Is there a gap in a qubit chain with the move 011 ↔ 110?

Each site of an infinite chain has the states |0⟩, |1⟩, and H = Σhᵢ, where hᵢ acts on 3 consecutive sites as P₁ + (1/2)P₂, with orthogonal projectors on
P₁: 3|011⟩ − |110⟩
P₂: the span of |000⟩, |001⟩, |111⟩
Bound Δ, the infimum of the positive spectrum over all finite defects and domain walls between zero-energy states.

All bounds are rounded outwards (lower ones down, upper ones up). The percentage width comes from the printed bounds, as does the percentage after “at least”, which is rounded down.

The moves conserve the count N(1). Up to period 3, the repeating pattern on which no term acts is 01.

Upper bounds. H maps a finite defect in such patterns only to other shapes and positions of it, and any positive level among these is at least Δ (z is the Bloch phase per step, tried at ±1). A search of hundreds of defects for low levels gave these examples:
- …0101 1 1010… only hops, in steps of 2. On it 10H = 15 − 3z − 3z⁻¹. At z = 1 this is 9/10.
- …1010 0101… cannot move. On it H = 1/2.

On 4 sites, h₁+h₂ splits the strings on which it acts into connected classes:
0000 (and 2 more with this spectrum): 1
0010 (and 2 more with this spectrum): 1/2
0011 0110 1100: [[14,−3,0], [−3,10,−3], [0,−3,1]]/10, characteristic polynomial 200x³ − 500x² + 292x − 1, eigenvalues 0.00344, 0.921, 1.58
0111 1101: [[14,−3], [−3,1]]/10, characteristic polynomial 20x² − 30x + 1, eigenvalues (15 − √205)/20, (15 + √205)/20
1011 1110: [[9,−3], [−3,6]]/10, characteristic polynomial 20x² − 30x + 9, eigenvalues (15 − 3√5)/20, (15 + 3√5)/20

On 5 sites, h₁+h₂+h₃ has these classes:
00000 (and 2 more with this spectrum): 3/2
00010 (and 2 more with this spectrum): 1
00011 00110 01100 11000: [[19,−3,0,0], [−3,15,−3,0], [0,−3,10,−3], [0,0,−3,6]]/10, characteristic polynomial (x − 1)(2x − 3)(100x² − 250x + 87), eigenvalues (25 − √277)/20, 1, 3/2, (25 + √277)/20
00100 (and 4 more with this spectrum): 1/2
00111 01101 11001: [[19,−3,0], [−3,10,−3], [0,−3,6]]/10, characteristic polynomial 200x³ − 700x² + 692x − 183, eigenvalues 0.425, 1.08, 2.00
01011 01110 11010: [[9,−3,0], [−3,15,−3], [0,−3,1]]/10, characteristic polynomial 200x³ − 500x² + 282x − 9, eigenvalues 0.0339, 0.793, 1.67
01111 11011 11110: [[19,−3,0], [−3,10,−3], [0,−3,11]]/10, eigenvalues 7/10, 13/10, 2
10011 10110 11100: [[14,−3,0], [−3,10,−3], [0,−3,6]]/10, characteristic polynomial (x − 1)(50x² − 100x + 33), eigenvalues (10 − √34)/10, 1, (10 + √34)/10
10111 11101: [[14,−3], [−3,6]]/10, eigenvalues 1/2, 3/2

A short certificate, checked exactly, is M = 0.27{h₁,h₂} + 0.73{h₂,h₃} + {h₁,h₃} + ΣᵢΣ_P aᵢ(P) g(P) Pᵢ ≥ 0, where h = Σg(P) P:
projector | g | a₁, a₂, a₃ | g − Σa
P₁ | 1 | 0.4, 0.09, 0.28 | 0.23
P₂ | 1/2 | 0.04, 0.1, 0.13 | 0.23
The anticommutators have total weight 1 at each distance up to 2, as in H², and farther terms commute and have products ≥ 0. So the translates of M add up to at most H² − 0.23H, and Δ ≥ 0.23. On each class of connected states on which a term acts, M is
00000 (and 2 more with this spectrum): 227/200
00010: 41/200
00011 00110 01100 11000: [[20140,−6906,657,0], [−6906,6034,−1623,243], [657,−1623,4176,−2781], [0,243,−2781,2050]]/10000, eigenvalues 0.00239, 0.289, 0.644, 2.30
00100 (and 1 more with this spectrum): 1/50
00111 01101 11001: [[15660,−2499,243], [−2499,4176,−2781], [243,−2781,2050]]/10000, eigenvalues 0.00359, 0.562, 1.62
01000 (and 1 more with this spectrum): 13/200
01011 01110 11010: [[504,−927,180], [−927,1868,−381], [180,−381,80]]/2000, eigenvalues 0.000184, 0.0194, 1.21
01111 11011 11110: [[3966,−1161,180], [−1161,944,−747], [180,−747,812]]/2000, eigenvalues 0.00122, 0.655, 2.20
10000 (and 1 more with this spectrum): 12/25
10010: 1/20
10011 10110 11100: [[9590,−3906,657], [−3906,2404,−894], [657,−894,560]]/10000, eigenvalues 0.00194, 0.114, 1.14
10111 11101: [[803,−177], [−177,56]]/1000, eigenvalues 0.0162, 0.843

Lower bounds. Let εₘ be the least nonzero level of m consecutive terms with open ends. Terms more than 2 apart commute, so their products are ≥ 0, and ‖h‖ ≤ 1. Squaring the block and adding its translates, as Knabe did, then gives Δ ≥ (mεₘ − 2²)/(m − 2), which no length below makes positive. More flexibly, a semidefinite program makes Σᵢⱼhᵢhⱼ/(m − |i − j|) − γΣhᵢ/m + Y⊗1 − 1⊗Y ≥ 0 on the block, where Y acts on the excited states of m − 1 terms, within each class of strings that they connect. Over all translates Y cancels and only distant products are missing, so H² ≥ γH and Δ ≥ γ.
m | largest matrix | εₘ ≥ | in the class of | unknowns in Y | γ | seconds
3 | 4 | 0.0339 | 01011 | 18 | 0.499999 | 0.04
4 | 6 | 0.0341 | 010011 | – | not run | 0.01
5 | 10 | 0.0356 | 0101011 | – | not run | 0.02
6 | 15 | 0.0356 | 01010011 | – | not run | 0.04
7 | 21 | 0.0357 | 010101011 | – | not run | 0.07
8 | 35 | 0.0357 | 0101010011 | – | not run | 0.1
9 | 56 | 0.0357 | 01010101011 | – | not run | 0.2

What mattered at m = 3. Each version of that inequality is limited by a worst block state (uncertified), whose products at distance 0, 1, … add up to about the best γ, in units of its energy. With Y = 0 it has 46, 46, 8% of its energy on successive terms, whereas Y forces equal shares.
version | % of its energy in the leading parts of h | products by distance | γ
Y = 0 | P₁: 54, P₂: 46 | 0.771, −0.799, −0.344 | none
full | P₂: 100 | 0.500, ≈0, ≈0 | 0.499999

So 0.499999 ≤ Δ ≤ 1/2, a width of under 0.001% of the upper bound. The level ε₉ ≤ 0.0358, with 34, 61, 2, 3, <1, <1, ≈0, ≈0, ≈0% of its energy on successive terms, lies at least 92% below Δ: the ends put it inside the bulk gap.